Lower bounds from smaller clusters, for charges (−1, −1, +3, −1, −1) of masses (10, 10, 1, 1, 1) in a plane

Five point charges move in a continuous plane, with H = Σ pᵢ²/2mᵢ + Σᵢ<ⱼ qᵢqⱼ/rᵢⱼ and ħ = 1. Particles 1 to 5 have charges −1, −1, +3, −1, −1 and masses 10, 10, 1, 1, 1. E is the bottom of the spectrum, at zero total momentum, with identical particles symmetric in space. Labels such as 13 name groups of particles. Bound E by splitting H.

Bounds are rounded outwards (lower ones down, upper ones up). Gaps, and percentages of them, come from the printed numbers.

If H is split into pieces, E is at least the sum of their ground energies. An attraction −g/r with kinetic energy νk²/2, where the momentum k is conjugate to the separation, has the ground energy −2g²/ν. An isolated pair has ν = 1/mᵢ + 1/mⱼ:
attracting pairs | g | ν | energy alone
13, 23 | 3 | 1.1 | −16.36
34, 35 | 3 | 2 | −9

Drop the repulsions (12, 14, 15, 24, 25, 45) and divide each particle's kinetic energy equally among its attractions. Rounded down, the pairs get ν₁₃ = ν₂₃ = 0.35; ν₃₄ = ν₃₅ = 1.25, so E ≥ −2[2 × 9/0.35 + 2 × 9/1.25] ≥ −131.66. Better, particle 3 gives 0.5 to 13 and 0.5 to 23. Then ν₁₃ = ν₂₃ = 0.6; ν₃₄ = ν₃₅ = 1, and E ≥ −2[2 × 9/0.6 + 2 × 9/1] = −96.00.

At zero total momentum p₁ can be eliminated, and any combination Σcₙpₙ with cⱼ − cᵢ = 1 (and c₁ = 0) is conjugate to the separation of i and j. A semidefinite program picks
k₁₃ = 0.369p₂ + p₃ + 0.388p₄ + 0.388p₅, ν₁₃ = 0.731
k₂₃ = −0.369p₂ + 0.631p₃ + 0.019p₄ + 0.019p₅, ν₂₃ = 0.731
k₃₄ = −0.164p₃ + 0.836p₄ − 0.004p₅, ν₃₄ = 1.413
k₃₅ = −0.164p₃ − 0.004p₄ + 0.836p₅, ν₃₅ = 1.413
To three decimals, Σνk² is 0.199p₂² + 1.098p₃² + 1.098p₄² + 1.098p₅² + 0.199p₂·p₃ + 0.199p₂·p₄ + 0.199p₂·p₅ + 0.199p₃·p₄ + 0.199p₃·p₅ + 0.202p₄·p₅, and twice the kinetic energy is 0.2p₂² + 1.1p₃² + 1.1p₄² + 1.1p₅² + 0.2p₂·p₃ + 0.2p₂·p₄ + 0.2p₂·p₅ + 0.2p₃·p₄ + 0.2p₃·p₅ + 0.2p₄·p₅. Unrounded, the latter minus the former is positive semidefinite. So E ≥ −2[2 × 9/0.731 + 2 × 9/1.413] ≥ −74.73.

A triple can also keep part of a repulsion. Each takes a positive part of the kinetic form, which fixes its three ν (rounded here, with their shares of the isolated values; the rest of each is spent in triples that lack that pair). Its energy is at least inf (hφ)/φ for its Hamiltonian h and any φ > 0 (Barta). Here log φ is a polynomial of 255 terms in compactified distances, and Bernstein expansions verify the infimum. With optimized shares:
123: potential −1.89/r₁₃ − 1.89/r₂₃ + 1/r₁₂, with ν₁₃ = 0.6682 (61%), ν₂₃ = 0.6682 (61%), ν₁₂ = 0.0745 (37%). Its pair 13 alone would have −10.69, and the triple is above −18.363.
134 (and likewise 135, 234, 235): potential −0.555/r₁₃ − 1.095/r₃₄ + 1/r₁₄, with ν₁₃ = 0.1616 (15%), ν₃₄ = 0.5746 (29%), ν₁₄ = 0.2289 (21%). Its pair 34 alone would have −4.173, and the triple is above −4.241.
345: potential −0.81/r₃₄ − 0.81/r₃₅ + 1/r₄₅, with ν₃₄ = 0.4946 (25%), ν₃₅ = 0.4946 (25%), ν₄₅ = 0.5216 (26%). Its pair 34 alone would have −2.653, and the triple is above −2.696.
So E ≥ −18.363 − 4 × 4.241 − 2.696 ≥ −38.03.

From above, 300 correlated Gaussians give E ≤ −34.22, in ball arithmetic. Relative to that energy:
pieces | E ≥ | gap | seconds
pairs, equal shares | −131.66 | 285% | –
pairs, tuned shares | −96.00 | 181% | –
pairs, mixed momenta | −74.73 | 118% | 0.03
triples | −38.03 | 11% | 160
Thus −38.03 ≤ E ≤ −34.22, from the row for triples. Triples close 91% of the gap that pairs leave.

The rest is uncertified. The triples' own trial energies add up to −37.54, so up to about 13% of their gap comes from bounding them, and the rest from the splitting. With the repulsions dropped, the best triples would give about −71.5. In the Gaussian state the repulsion is 8.62 (12), 10.4 (14, 15, 24, 25) and 1.33 (45), or 50% of the pairs' gap of 40.51. Each triple's mean in that state exceeds its bound. The last column is the loss, relative to |E|, of the best splitting without that triple and its copies.
triple | mean | excess, over all copies | loss without it
123 | −17.718 | 0.645 | 35%
134 (×4) | −3.587 | 2.616 | 48%
345 | −2.156 | 0.540 | 4.3%

The relaxations' optimal ⟨1/r⟩, beside the Gaussian state's:
pairs | coupling | pairs' optimum | triples' optimum | Gaussians
12 | +1 | dropped | 7.2 | 8.62
13, 23 | −3 | 16.4 | 12 | 11.8
14, 15, 24, 25 | +1 | dropped | 2.3 | 2.61
34, 35 | −3 | 8.49 | 3.9 | 2.98
45 | +1 | dropped | 0.93 | 1.33